Two qubits with XY exchange, and one mode with transverse coupling

With Pauli matrices X, Y, Z and an untruncated oscillator a, in units of a's quantum,
H = 0.5(Z₁ + Z₂) − 0.5(X₁X₂ + Y₁Y₂) + a†a + 0.4X₁(a + a†).
Bound the ground energy E from below, by sums of squares and by constraints on the ground state's moments.

Bounds are rounded outwards (lower ones down, upper ones up). Gaps and percentages come from the printed numbers, unless stated otherwise.

H is real and commutes with Z₁Z₂(−1)^(a†a). A Ritz state with up to 6 quanta gives E ≤ −1.11134026, which is S ≈ 0.111 below the uncoupled level at −1.000. Dropping the square A†A with A = 0.4X₁ + a leaves −0.16 + 0.5(Z₁ + Z₂) − 0.5(X₁X₂ + Y₁Y₂), so E ≥ −1.1600, a gap of 0.44 S.

Any other squares A†A may be dropped too, if what remains acts on the qubits alone. Letting A combine a, a† and qubit operators of the same symmetry gives −1.1129, closing 97% of that gap. No single further pair of terms, a Pauli operator times a lowering and a raising operator, gains much.

Pruned and rounded, such a certificate is H = R + Σ Qᵢⱼvᵢ†vⱼ, with Q positive semidefinite and given by its lower triangle:
v = (X₁, iY₁, Z₁X₂, iZ₁Y₂, a, a†),
Q = [0.339; −0.25, 0.245; 0.22, −0.25, 0.271; −0.25, 0.245, −0.25, 0.245; 0.344, −0.059, −0.062, −0.059, 0.985; 0.056, −0.059, 0.062, −0.059, 0, 0.015].
Expanding reproduces H's terms with oscillators, here up to adjoints:
X₁a: 0.344 + 0.056 = 0.4
a†a: 0.985 + 0.015 = 1
iY₁a: 0.059 − 0.059 = 0
Z₁X₂a: −0.062 + 0.062 = 0
iZ₁Y₂a: 0.059 − 0.059 = 0
What remains is R = −1.115, so E ≥ −1.115. This short version closes 92% of the first gap.

Allowing every A that is linear in the oscillator is the same as minimizing ⟨H⟩ over moments of degree 2 with all ⟨A†A⟩ ≥ 0, and gives −1.111352. An eigenstate also has ⟨[H, O]⟩ = 0, which that optimum violates. Of the most violated cases, these four gain most, with shares from unrounded bounds:
[H, X₁X₂a²] = −0.8X₂a − 2X₁X₂a² + i(X₁Y₂a² + Y₁X₂a²) has the mean 7.4e-4. Imposed alone, it closes under 1% of what is left.
[H, Z₂a²] = −0.8X₁Z₂a − 2Z₂a² + i(X₁Y₂a² − Y₁X₂a²) has the mean −7.4e-4. Imposed alone, it closes under 1% of what is left.
[H, Z₁X₂a] = −0.4iY₁X₂ + iY₁a − Z₁X₂a + iZ₁Y₂a − 0.8i(Y₁X₂a² + Y₁X₂a†a) has the mean −4.6e-4. Imposed alone, it closes under 1% of what is left.
[H, iZ₁Y₂a] = 0.4Y₁Y₂ + X₁a + Z₁X₂a − iZ₁Y₂a + 0.8(Y₁Y₂a² + Y₁Y₂a†a) has the mean 3.4e-4. Imposed alone, it closes under 1% of what is left.
A ground state has ⟨O†[H, O]⟩ ≥ 0 as well, since O cannot lower its energy. One case limits the fourth moment:
O = a²: ⟨0.8X₁a†²a + 2a†²a²⟩ ≤ 0.

In the table O runs over the products whose commutator fits the degree, and ⟨Oᵢ†[H, Oⱼ]⟩ is a positive matrix.
constraints | moments | lower bound | gap/S | time
degree 2: squares | 27 | −1.111352 | 1.1e-4 | 10 ms
and [H, O] | 27 | −1.1113468 | 5.9e-5 | 20 ms
and O†[H, O] | 27 | −1.1113468 | 5.9e-5 | 30 ms
degree 4: squares alone | 65 | −1.111352 | 1.1e-4 | 40 ms
and O†[H, O] for O = a² | 65 | −1.11134050 | 2.2e-6 | 30 ms
and [H, O] | 65 | −1.11134043 | 1.5e-6 | 30 ms
and O†[H, O] | 65 | −1.11134027 | 9.0e-8 | 70 ms
Squares of degree 4 alone gain nothing, as their quartic terms cannot cancel. The solver's residuals are bounded with the ground state's ‖aᵏψ‖ ≤ 0.4ᵏ, which follows from taking those powers for O. Maximizing ⟨H⟩ under the last row's constraints gives E ≤ −1.1113402 with no trial state.

With ⟨H⟩ held below the Ritz bound, the sixth row encloses these moments of the equal mixture of ground states:
moment | first row's optimum (uncertified) | proved
⟨Z₁⟩ | −0.439 | [−0.86, −0.02]
⟨Z₂⟩ | −0.542 | [−0.97, −0.12]
⟨X₁X₂⟩ | 0.542 | [0.12, 0.97]
⟨Y₁Y₂⟩ | 0.439 | [0.02, 0.86]
⟨X₁a⟩ | −0.290 | [−0.2899, −0.2898]
⟨a²⟩ | 0.116 | [0.1159, 0.1160]
⟨a†a⟩ | 0.102 | [0.1016, 0.1017]